Bose–Bose mixture on the Kekulé honeycomb lattice at filling 1/2 + 1/2

Each site of the infinite Kekulé honeycomb lattice (disjoint hexagons, joined by link bonds) holds any number of bosons a and b, with n = n_a + n_b. A site has 2 hexagon bonds and 1 link bond.
H = −Σ_hexagon K_ij − ½ Σ_link K_ij + Σ u_i, with K_ij = a_i†a_j + ¼b_i†b_j + h.c. and u = 10n_a(n_a − 1) + 10n_b(n_b − 1) + 15n_a n_b.
Bound e, the lowest energy per site at mean density ⟨n_a⟩ = 1/2 and ⟨n_b⟩ = 1/2.

Bounds and percentage ranges are rounded outwards (lower ends down, upper ends up). Gaps and other percentages come from the printed numbers.

Anderson's bound writes H as a sum of overlapping cluster Hamiltonians h, each at least its lowest level. A chemical potential handles the density: replacing u by v = u − 1.32n_a − 1.87n_b shifts e by −1.595. Each h conserves N = Σ n, so small N can be diagonalized (levels at or near the minimum are rounded down, to certified floors). For the tail of large N, h is bounded by a sum of one-site floors, since K_ij ≤ κ_i + κ_j with κ = n_a + ¼n_b, and minimizing over the composition gives u ≥ (35/4)n² − 10n. Of the coefficients of n_a and n_b, the lower is used for n.
A hexagon bond has h = −K₁₂ + 0.4(v₁ + v₂). On |a, b⟩, |ab, 0⟩ (symmetrized) it is [−1.276, −5/4; −5/4, 4.724]. For N = 0…2 the lowest levels, with their (N_a, N_b), are 0, −1.5281 (1, 0), −1.5282 (2, 0). For whole n the floor is 3.5n² − 5.528n ≥ 5n − 7.056 on each end, so h ≥ 5N − 14.112, which is at least 0.888 from N = 3 on.
A link bond has 1/2 times the h of a hexagon bond.
So e ≥ 1.595 − 1.5282 + 1/2 × (−0.7641) ≥ −0.316.

For the star of bonds around a site, let h be 0.83u − 7.51n_a − 7.61n_b at the centre, plus the mean of 0.16u − 1.2n_a − 1.33n_b − K over its 2 hexagon neighbours, plus 0.01u + 0.03n_a − 0.25K for its link neighbour. For N = 0…7 the lowest levels, with their (N_a, N_b), are 0, −7.615 (0, 1), −8.35 (2, 0), −8.955 (3, 0), −8.9583 (3, 1), −8.811 (4, 1), −8.488 (3, 3), −8.07 (4, 3), and none is below −7.574 from there to N = 12. For whole n the floor is 7.2625n² − 17.06n ≥ n − 10.7975 on the centre, 0.7n² − 1.9n ≥ n − 3 on each of 2 tips and 0.0875n² − 0.32n ≥ n − 4.96 on one tip, so h ≥ N − 21.7575, which is at least −8.7575 from N = 13 on. The stars add up to H with u replaced by u − 8.68n_a − 8.94n_b, so e ≥ 8.81 − 8.9583 ≥ −0.149.

Trial states bound e from above. The best Gutzwiller product of one-site states that was found has n = 1. On-site energy 0 and hopping 0 give e ≤ 0.000. Products of clusters of 2 sites, holding 1/2 of the hexagon bonds, give −0.052. Those of 3 sites, holding 2/3 of the hexagon bonds, give −0.075.

In the table, a cluster's bonds first have equal weights within a class, each with its share of its ends. Then each u, n_a, n_b and bond gets its own weight. The chemical potential is optimized for every entry. Sectors up to the listed N (lower for a row's smaller clusters) are certified one by one, on symmetric states, which hold the lowest level by Perron–Frobenius. Gaps from the reweighted bounds to −0.075 are relative to T = 0.149, the size of the hopping energy in the cluster product.
clusters | sites | N ≤ | states in the largest sector | e ≥ (equal) | e ≥ (reweighted) | gap | seconds
bonds | 2, 2 | 18 | 50 | −0.315 | −0.315 | 161% | 1
pairs of adjacent bonds of one class + link bonds | 3, 2 | 6 | 52 | −0.256 | −0.217 | 95% | 0.4
stars | 4 | 12 | 3656 | −0.179 | −0.147 | 48% | 9

Once averaged over the lattice's symmetries, a state has the same ⟨n⟩, ⟨u⟩ and ⟨K⟩ throughout each class, and reweighting exploits that. The optimum of the equally weighted stars has these uncertified averages:
part | averages | its best share of the class's u or K
α: 1 site of degree 3 | ⟨n⟩ = 1.00, ⟨u⟩ = 0.25 | 0.83
β: 2 sites of degree 1 | ⟨n⟩ = 1.00, ⟨u⟩ = 0.13 | 0.16
γ: 1 site of degree 1 | ⟨n⟩ = 1.00, ⟨u⟩ = 0.04 | 0.01
2 hexagon bonds α–β | ⟨K⟩ = 0.33 | 1.00
1 link bond α–γ | ⟨K⟩ = 0.12 | 1.00
After reweighting, ⟨u⟩ = 0.14 to 0.17 on sites, ⟨K⟩ = 0.27 on hexagon bonds and ⟨K⟩ = 0.19 on link bonds. Leaving the weights of n or of u unoptimized gives −0.168 or −0.177. With all weights free, also making equivalent sites agree on every P(n) up to n = 4 adds nothing visible. Thus −0.147 ≤ e ≤ −0.075, and the Gutzwiller bound is too high by 50% to 99% of T.

With the hopping scaled by s, using reweighted pairs of adjacent bonds of one class + link bonds:
s | e ≥ | Gutzwiller e ≤
1/4 | −0.013 | 0.000
1/2 | −0.053 | 0.000
3/4 | −0.120 | 0.000
5/4 | −0.341 | 0.000
3/2 | −0.493 | 0.000
2 | −0.870 | −0.055
As e is concave in s, the true hopping energy at s = 1 is at least (−0.87 + 0.075)/1 = −0.795 and at most (−0.075 + 0.013)/0.75 < −0.082.